The Neumann gap of a polyomino of 21 squares

· · · A · · ·
· · B C · · ·
D E F G · · ·
· H I J K L M
N O P Q R S ·
· · · T U · ·

With ∂ψ/∂n = 0 on the boundary of these 21 unit squares, the continuum −∇² has λ₁ = 0. Bound λ₂. Where does the comparison with a graph lose?

Bounds are rounded outwards (lower ones down, upper ones up). Widths come from the printed bounds.

Let m be the mean of ψ on a square. Over adjacent pairs, Σ(m − m′)² ≤ ∫|∇ψ|², and the variance within the squares is at most ∫|∇ψ|²/π². Adding the variances between and within them gives 1/λ₂ ≤ 1/a + 1/π², where a is the gap of the squares' graph Laplacian.

Dropping BF, EH, FI, OP, PQ, QR, RS and TU leaves a tree. Join every pair of squares by its path. By Cauchy–Schwarz, 21/a is at most the largest total length of the paths through one link.

link | smaller side | sizes | each side's summed distances to it | total length
GJ | ABCDEFG | 7, 14 | 11, 29 | 7×14 + 14×11 + 7×29 = 455
JK | KLMRSU | 6, 15 | 8, 33 | 6×15 + 15×8 + 6×33 = 408
IJ | HINOP | 5, 16 | 7, 35 | 5×16 + 16×7 + 5×35 = 367
HI | HNO | 3, 18 | 3, 52 | 3×18 + 18×3 + 3×52 = 264
FG | DEF | 3, 18 | 3, 48 | 3×18 + 18×3 + 3×48 = 252
KL | LMS | 3, 18 | 2, 51 | 3×18 + 18×2 + 3×51 = 243
CG | ABC | 3, 18 | 2, 49 | 3×18 + 18×2 + 3×49 = 237
HO | NO | 2, 19 | 1, 70 | 2×19 + 19×1 + 2×70 = 197
EF | DE | 2, 19 | 1, 66 | 2×19 + 19×1 + 2×66 = 189
KR | RU | 2, 19 | 1, 53 | 2×19 + 19×1 + 2×53 = 163
JQ | QT | 2, 19 | 1, 44 | 2×19 + 19×1 + 2×44 = 145
NO | N | 1, 20 | 0, 89 | 20 + 89 = 109
DE | D | 1, 20 | 0, 85 | 20 + 85 = 105
RU | U | 1, 20 | 0, 72 | 20 + 72 = 92
LM | M | 1, 20 | 0, 70 | 20 + 70 = 90
LS | S | 1, 20 | 0, 70 | 20 + 70 = 90
AC | A | 1, 20 | 0, 68 | 20 + 68 = 88
BC | B | 1, 20 | 0, 68 | 20 + 68 = 88
QT | T | 1, 20 | 0, 63 | 20 + 63 = 83
IP | P | 1, 20 | 0, 57 | 20 + 57 = 77

So a ≥ 3/65 and λ₂ ≥ 0.0459. The full Laplacian has the diagonal (1, 2, 3, 1, 3, 4, 3, 3, 4, 4, 3, 3, 1, 1, 3, 3, 4, 4, 2, 2, 2). With 0.2 taken off it, the pivots are 0.800, 1.80, 0.994, 0.800, 1.55, 2.29, 0.733, 1.71, 1.06, −3.77, 3.07, 2.47, 0.396, 0.800, 1.77, 3.09, 3.78, 3.05, 0.381, 1.49, 0.013. Only J's is negative, so a > 0.2 and λ₂ ≥ 0.196. From above, try a bilinear ψ with these corner values:

  ·   ·   · −16 −16   ·   ·   ·
  ·   · −12 −14 −14   ·   ·   ·
−14 −13 −11 −10 −10   ·   ·   ·
−14 −12  −9  −5   2  15  22  24
−10  −9  −6   0   8  15  20  24
−10  −9  −5   5  11  15  18   ·
  ·   ·   ·  11  12  13   ·   ·

Summed from A to U, ∫|∇ψ|² = (24 + 48 + 96 + 16 + 52 + 120 + 556 + 108 + 250 + 520 + 690 + 226 + 64 + 6 + 76 + 454 + 394 + 204 + 106 + 172 + 48)/6 = 705, ∫ψ² = (8112 + 4992 + 5232 + 6328 + 4582 + 2814 + 1456 + 2970 + 1024 + 316 + 3936 + 11776 + 18256 + 3252 + 1930 + 304 + 1492 + 5502 + 10456 + 3502 + 5874)/36 = 17351/6 and ∫ψ = −1/2. Without its mean, ψ gives λ₂ ≤ 0.244. On triangles of diameter h, Crouzeix–Raviart elements with Liu's correction, and conforming linear ones, give these lower and upper bounds:

h | edges | lower | upper | width/upper | time
1 | 140 | 0.209 | 0.246 | 15% | 10 ms
1/2 | 532 | 0.219 | 0.234 | 6.4% | 30 ms
1/4 | 2072 | 0.2239 | 0.2293 | 2.4% | 40 ms
1/8 | 8176 | 0.2255 | 0.2277 | 0.97% | 0.3 s (also bounding λ₃ to λ₆)

Test each step on an accurate normalized trial state, of energy 0.2266 (uncertified). Its Σ(m − m′)² is 0.199, which is 88% of that energy. Its means carry 98.2% of the norm, and their Rayleigh quotient on the graph is 0.203, against a ≈ 0.201. The largest jumps in m are 0.17 at JK, 0.14 at GJ, 0.14 at KL and 0.14 at PQ.